Bounds on the magnetization of the Hubbard model on the diamond chain at n = 1

Spin-½ electrons move on an infinite one-dimensional lattice with sites A, B and C in each cell. Each cell's bonds, with the far end's cell offset in brackets, are A–B, A–C, B–A(1), C–A(1). Coordination numbers are 4 for A, and 2 for B and C.

  H = −Σ_bonds t T_ij + Σ_sites (U/2) q_i²,

with T_ij = Σ_σ (c†_iσ c_jσ + h.c.) and q_i = n_i − 1. Here t = 1 and U = 2. There is n = 1 electron per site. Let m be twice the total Sᶻ per site, and e(m) the lowest energy per site at that m. How large can m be in a ground state, with and without a field term −b m?

Bounds are rounded outwards (lower ones down, upper ones up), the lines' intercepts down and trial values Φ up. Percentages come from the printed numbers, and the percentage of saturation is rounded up.

Lower bounds come from Anderson's argument. In a symmetry-averaged state equivalent terms have equal means, so one cell of H − 2bSᶻ has the same mean as any cluster operator h with the same total coefficient for each type of term. That mean is at least the lowest level of h over all particle numbers. The equivalent sites are B ~ C. The coefficients are optimized on the sites A0 B0 C0 A1, and then on A0 B0 C0 A1 B1 C1 A2 B2, there with T_ij and S_i·S_j allowed on further pairs (S_i the spin at i), in 37 s a point. Sites are named by position, so B1 is site B of cell 1. Upper bounds are from matrix-product states of bond dimension up to 56. The gap between the two is given relative to the energy 0.850 that the lowest trial state gains over uncorrelated sites, filled at random so as to minimize just the on-site terms. These have energy 0.

At m = 1/9, with sites numbered from 1 as listed, the coefficients on four sites, at b = 0.05, round to
  h = −4(T_12 + T_13 + T_24 + T_34)/4 + (q_1² + q_4²)/2 + 2(q_2² + q_3²)/2 − 0.1(Sᶻ_1 + Sᶻ_4)/2 − 0.2(Sᶻ_2 + Sᶻ_3)/2.
With 0, 1, 2, … electrons the lowest levels are about 3.00, 0.20, −2.22, −2.80, −3.078, −2.80, −2.22, 0.20, 3.00. The proved minimum gives e ≥ [−3.0784 + 0.05 × 1/3]/3 ≥ −1.021.

At m = 7/9, the coefficients on four sites, at b = 2.14, round to
  h = −4(T_12 + T_13 + T_24 + T_34)/4 + (q_1² + q_4²)/2 + 2(q_2² + q_3²)/2 − 4.28(Sᶻ_1 + Sᶻ_4)/2 − 8.56(Sᶻ_2 + Sᶻ_3)/2.
The levels are about 3.00, −1.50, −4.64, −6.21, −6.422, −6.21, −4.64, −1.50, 3.00. The proved minimum gives e ≥ [−6.4218 + 2.14 × 7/3]/3 ≥ −0.477. A separate certificate, not shown, has less rounded coefficients, and its own minimum over all particle numbers gives −0.476.

The table's other lower bounds, including all those on 8 sites, come from separate certificates that are not shown. Unless stated otherwise, what follows uses the better lower bound in each row. Full polarization is m = 1. Each certificate holds at every m, as a line of slope b below e(m).
m | lower bound, 4 sites | lower bound, 8 sites | upper bound | gap | the better bound's line
0 | −1.024 | −0.900 | −0.847 | 6.2% | −0.9
1/9 | −1.021 | −0.900 | −0.848 | 6.1% | −0.9
1/3 | −1.007 | −0.900 | −0.850 | 5.9% | −0.902 + 0.006m
5/9 | −0.951 | −0.787 | −0.735 | 6.1% | −1.458 + 1.207m
2/3 | −0.714 | −0.634 | −0.598 | 4.2% | −1.632 + 1.497m
7/9 | −0.476 | −0.450 | −0.419 | 3.6% | −2.023 + 2.022m
The fully polarized state is a single product state, with e(1) = 0 exactly.

Without a field, no line may lie above a trial energy at the ground state's m. Here the state with m = 1/3 reaches −0.850, so m ≤ (−0.850 + 1.458)/1.207 ≤ 0.51. That is 51% of saturation at most. The lattice is bipartite and half filled, so Lieb's theorem gives finite periodic samples a ground state with m up to 1/3, from sublattices of 2 and 1 sites per cell. By convexity and spin reversal e(0) is the minimum, so full polarization costs at least 0.000 + 0.850 = 0.85 and at most 0.000 + 0.900 = 0.9 per site. To beat the state with m = 7/9, saturation needs b ≥ (0.000 + 0.419)/(2/9) ≥ 1.885.

In a field, m minimizes e − bm. A line a + sm and a trial value Φ of e − bm then require a + (s − b)m ≤ Φ.
  At b = 0.4 the state with m = 1/3 reaches −0.983, so m ≥ (−0.983 + 0.900)/(0 − 0.4) ≥ 0.20 and m ≤ (−0.983 + 1.458)/(1.207 − 0.4) ≤ 0.59.
  At b = 0.8 the state with m = 5/9 reaches −1.179, so m ≥ (−1.179 + 0.902)/(0.006 − 0.8) ≥ 0.34 and m ≤ (−1.179 + 1.632)/(1.497 − 0.8) ≤ 0.65.
  At b = 1.2 the state with m = 5/9 reaches −1.401, so m ≥ (−1.401 + 0.902)/(0.006 − 1.2) ≥ 0.41 and m ≤ (−1.401 + 2.023)/(2.022 − 1.2) ≤ 0.76.
  At b = 1.6 the state with m = 2/3 reaches −1.664, so m ≥ (−1.664 + 1.458)/(1.207 − 1.6) ≥ 0.52 and m ≤ (−1.664 + 2.023)/(2.022 − 1.6) ≤ 0.86.

Convexity also brackets the field that holds a given m between chords (lower limits under 0.01 are left out):
  m = 1/9: b ≤ (−0.850 + 0.900)/(2/9) ≤ 0.23
  m = 1/3: b ≤ (−0.735 + 0.900)/(2/9) ≤ 0.75
  m = 5/9: b ≥ (−0.787 + 0.850)/(2/9) ≥ 0.28 and b ≤ (−0.419 + 0.787)/(2/9) ≤ 1.66
  m = 2/3: b ≥ (−0.634 + 0.735)/(1/9) ≥ 0.90 and b ≤ (0.000 + 0.634)/(1/3) ≤ 1.91
  m = 7/9: b ≥ (−0.450 + 0.598)/(1/9) ≥ 1.33 and b ≤ (0.000 + 0.450)/(2/9) ≤ 2.03